A moment bootstrap for the t–J model on the honeycomb lattice at n = 5/6

Spin-½ electrons move on an infinite two-dimensional lattice with sites A and B in each cell, and the operators c are projected so that no site is doubly occupied. Each cell's bonds, with the far end's cell offset in brackets, are A–B, B–A(1,0), B–A(0,1). Each site has three bonds.

  H = Σ_bonds [−t T_ij + J(S_i·S_j − (1/4) n_i n_j)],

with T_ij = Σ_σ (c†_iσ c_jσ + h.c.), n_i = n_i↑ + n_i↓ and S_i the spin at i. Here t = 1 and J = 1. There are n = 5/6 electrons per site, or 5/3 per cell, and e is the ground-state energy per site. Which families of operators raise the lower bound on e most?

Bounds on e are rounded outwards (lower ones down, upper ones up), and a tiny safety margin can shift even round values. Gaps and percentages come from the rounded bounds.

For any operators O_a, the matrix ⟨O_a† O_b⟩ is positive semidefinite. The expectation values (moments) of a ground state averaged over the symmetries of H obey this. So the least energy of all symmetric moments that do, and that have the given density, is a lower bound, which a sum of squares certifies. Sites are named by position, so B10 is site B of cell (1,0). The equation of motion
  [c↑(A11), H] = −[c↑(B01) + c↑(B10) + c↑(B11)] − 0.25 [n(B01) + n(B10) + n(B11)] c↑(A11) + 0.5([S(B01) + S(B10) + S(B11)]·σ c(A11))↑ + 0.5 n(A11) [c↑(B01) + c↑(B10) + c↑(B11)] − (S(A11)·σ [c(B01) + c(B10) + c(B11)])↑
suggests which O to try, with σ the Pauli matrices.

Positive density matrices on single bonds, kept throughout, give e ≥ −1.5001. At that optimum the amplitudes g = ⟨c†_i↑ c_j↑⟩ around a site have Σg² = 3 × 0.083² ≈ 0.021, within Pauli's limit ⟨n↑⟩(1 − ⟨n↑⟩) = 0.417 × 0.583 ≈ 0.243. Operators are taken from windows: those of radius 0 to 4, counted in bonds, around the sites A00 B00 hold 2, 6, 14, 24 and 38 sites. Taking as O every c_i and c†_i in the largest window gains nothing at this precision. That optimum has Σg² = 3 × 0.083² ≈ 0.021. The site is empty, spin up or spin down with probabilities 0.1667, 0.41665 and 0.41665, and Cauchy–Schwarz limits Σg² to 0.1667 × 0.41665 ≈ 0.069.

Upper bounds come from trial states. Uncorrelated sites, filled at random, have energy −25/96. A Fermi sea with one fixed spin direction on each site in a tripled cell (a net spin of 0.08 per site, densities that differ by up to 0.61 on equivalent sites) gives e ≤ −0.7284. Separate strips holding 11/12 of the bonds, in matrix-product states of bond dimension 120, give e ≤ −0.9326. A gap is the distance from a lower bound to −0.9326, relative to the energy −25/96 + 0.9326 ≈ 0.6722 gained over the uncorrelated sites.

Each round now tries every remaining family and keeps the best. One-site operators fill the window of radius 4, and the others that of radius 3, which has 27 bonds. Here a pair i, j is a bond; a triple i, j, k is any three connected sites; l is two bonds from i; ñ_i = n_i − 2/3. Adjoints and all spin components are included. The 5-site ρ is the density matrix of the sites A01 B01 A10 B10 A11. A ground state also has ⟨[H, O]⟩ = 0, which is tried for number-conserving O of low degree whose equation needs no new moments. Trials above a size limit were skipped. Each entry is the rise of the rounded lower bound, in percent of the distance 0.5675 from −1.5001 to the upper bound, and 0 stands for anything under 0.05.
family | new moments at first | round 1 | round 2 | round 3 | round 4
{n_i, S_i, c†_i c_j} | 172 | 10.4 | 0.1 | 0 | 0
c_i c_j | 40 | 0 | 0 | 0 | 0
ñ_i c_j | 112 | 0 | 0.1 | 3.3 | kept
S_i c_j | 173 | 62.8 | 3.9 | kept | kept
S_i S_j | 59 | 38.7 | 0 | 0 | 0
ñ_i ñ_j c_k | 528 | 0 | 0.1 | 0.5 | not tried
S_i c_l | 467 | 0 | 0.8 | 1.8 | 1.3
5-site ρ | 242 | 64.1 | kept | kept | kept
⟨[H, O]⟩ = 0 | 0 | no equations | no equations | no equations | 0
Once S_i c_j is in, the gain from ñ_i c_j grows from 0.1% to 3.3%. Once S_i c_j is in, the gain from S_i c_l grows from 0.8% to 1.8%. Most of what S_i c_j offered in round 1 is also supplied by 5-site ρ. Most of what S_i S_j offered in round 1 is also supplied by 5-site ρ.

In the ladder each row adds to those above it. The last columns are some uncertified means at one optimum. Sums and limits use their unrounded values.
added | moments | largest matrix | seconds for this solve alone | lower bound | gap | T_ij | S_i·S_j | n_i n_j | Σg² | its Cauchy–Schwarz limit
bonds only | 4 | 2 | <0.1 | −1.5001 | 84% | 0.333 | −0.500 | 0.667 | 0.021 | 0.069
c_i | 26 | 38 | <0.1 | −1.5001 | 84% | 0.333 | −0.500 | 0.667 | 0.021 | 0.069
5-site ρ | 268 | 38 | 0.3 | −1.1366 | 30% | 0.304 | −0.287 | 0.670 | 0.017 | 0.069
S_i c_j | 424 | 92 | 0.8 | −1.1143 | 27% | 0.293 | −0.281 | 0.673 | 0.016 | 0.069
ñ_i c_j | 611 | 146 | 2 | −1.0956 | 24% | 0.295 | −0.268 | 0.672 | 0.016 | 0.069
S_i c_l | 1548 | 242 | 25 | −1.0884 | 23% | 0.285 | −0.272 | 0.673 | 0.015 | 0.069
A spin with three neighbours has Σ_j S_i·S_j ≥ −1.25. In the row 'c_i', a site holds a spin with probability 0.833, which allows −1.041, yet the sum is −1.500. The later rows respect this to 0.01.

From the bound −1.0884 after round 4, leaving out S_i c_j costs 0.0433; c_i costs 0.0426; ñ_i c_j costs 0.0157; S_i c_l costs 0.0072; 5-site ρ costs 0.0033.

The gap 0.1558 of the best bound splits among the terms of H by the difference of their uncertified means:
term | coefficient per site | mean in the bound | in the best trial state | part of the gap
T_ij | −1.5 | 0.285 | 0.239 | 0.069
S_i·S_j | 1.5 | −0.272 | −0.212 | 0.090
n_i n_j | −0.375 | 0.673 | 0.680 | −0.003

Result: −1.0884 ≤ e ≤ −0.9326, a gap of 23%. The best mean-field energy found, −0.7284, is too high by 0.2042 to 0.3600.